Barta's bound for the XXZ model on an 11-site fragment of the triangular lattice

For 11 spins 1/2, H = Σ (−SᵢˣSⱼˣ − SᵢʸSⱼʸ + 2 SᵢᶻSⱼᶻ) over 18 bonds: the path 4–5–…–8, 1–2, 1–4, 2–3, 2–4, 2–5, 3–5, 4–6, 6–8, 7–9, 7–10, 8–10, 8–11, 9–10, 10–11. Bound the lowest energy E with total Sᶻ = 1/2, and the step from E to the lowest energy with Sᶻ = 3/2.

Bounds are rounded outwards (lower ones down, upper ones up) unless marked “about”, and the stars' minima are rounded down. Errors and the step's range come from the printed bounds.

Every exchange element is −1/2, though the graph has odd loops, so E ≥ min Hψ/ψ for any ψ > 0 on the 462 configurations with 5 spins down. If a counts antiparallel bonds, ψ = 1 has Hψ/ψ = 9 − 1.5a. As a is at most 12 and averages 18×2×5×6/(11×10) = 108/11, −9 ≤ E ≤ −5.727.

Take ψ = tᵃ with t = 1.33. Exchanging an antiparallel bond's spins adds −½t^(the change in a) to the diagonal energy. The worst configuration at each a:
a | configurations | down spins of the worst | Hψ/ψ
12 | 129 | {1,3,6,8,9} | −3 − ½(9 + 3t⁻²) ≥ −8.348
10 | 198 | {1,3,6,7,8} | −1 − ½(6t² + 4) ≥ −8.307
8 | 107 | {1,4,6,7,8} | 1 − ½(t⁴ + 7t²) ≥ −6.756
6 | 22 | {1,2,4,5,9} | 3 − ½(t⁴ + 4t² + 1) ≥ −2.603
4 | 4 | {1,2,4,5,6} | 5 − ½(2t⁴ + 2t²) ≥ 0.102
2 | 2 | {1…5} | 7 − ½(2t⁴) ≥ 3.870
So E ≥ −8.348. Raising t worsens the row a = 10, and lowering it a = 12. Numerically, those values of a hold 18% and 80% of the true state's weight.

For comparison, a star of d bonds with Sᶻ = m has its lowest level at −Δ/4 − ½√((d+1)²/4 + (Δ² − 1)m²) if |m| ≤ (d − 1)/2, where Δ = 2 is the zz coupling. Its polarized states, at Δd/4, lie higher. H is half the sum of the stars of 2 and 4 bonds around every site, with the minima −0.5 − ½√(1.5² + 3×0.5²) and −0.5 − ½√(2.5² + 3×1.5²), so E ≥ ½(−4×1.367 − 7×2.303) = −10.7945.

The eigenvector certifies −7.62334 ≤ E ≤ −7.62333. Barta's and Rayleigh's bounds, each optimized, with parameters counted after symmetry and errors relative to that upper end:
  tᵃ (1 parameter): −8.343 (9.4%) and −7.474 (2.0%)
  a factor per bond and site (8 parameters): −7.926 (4.0%) and −7.528 (1.3%)
  + pairs at distance 2 (12 parameters): −7.737 (1.5%) and −7.6200 (0.044%)
  + all pairs (14 parameters): −7.728 (1.4%) and −7.6203 (0.040%)
Rayleigh's best t is about 1.591, and at its unrounded value Barta's bound is about −11.1.

With 4 spins down, such functions give [−7.145, −7.0216]. So by them alone the step lies between −7.145 + 7.6203 = 0.4753 and −7.0216 + 7.728 = 0.7064. That sector's eigenvector certifies [−7.02300, −7.02299], and the two eigenvectors narrow the difference to [0.60033, 0.60035].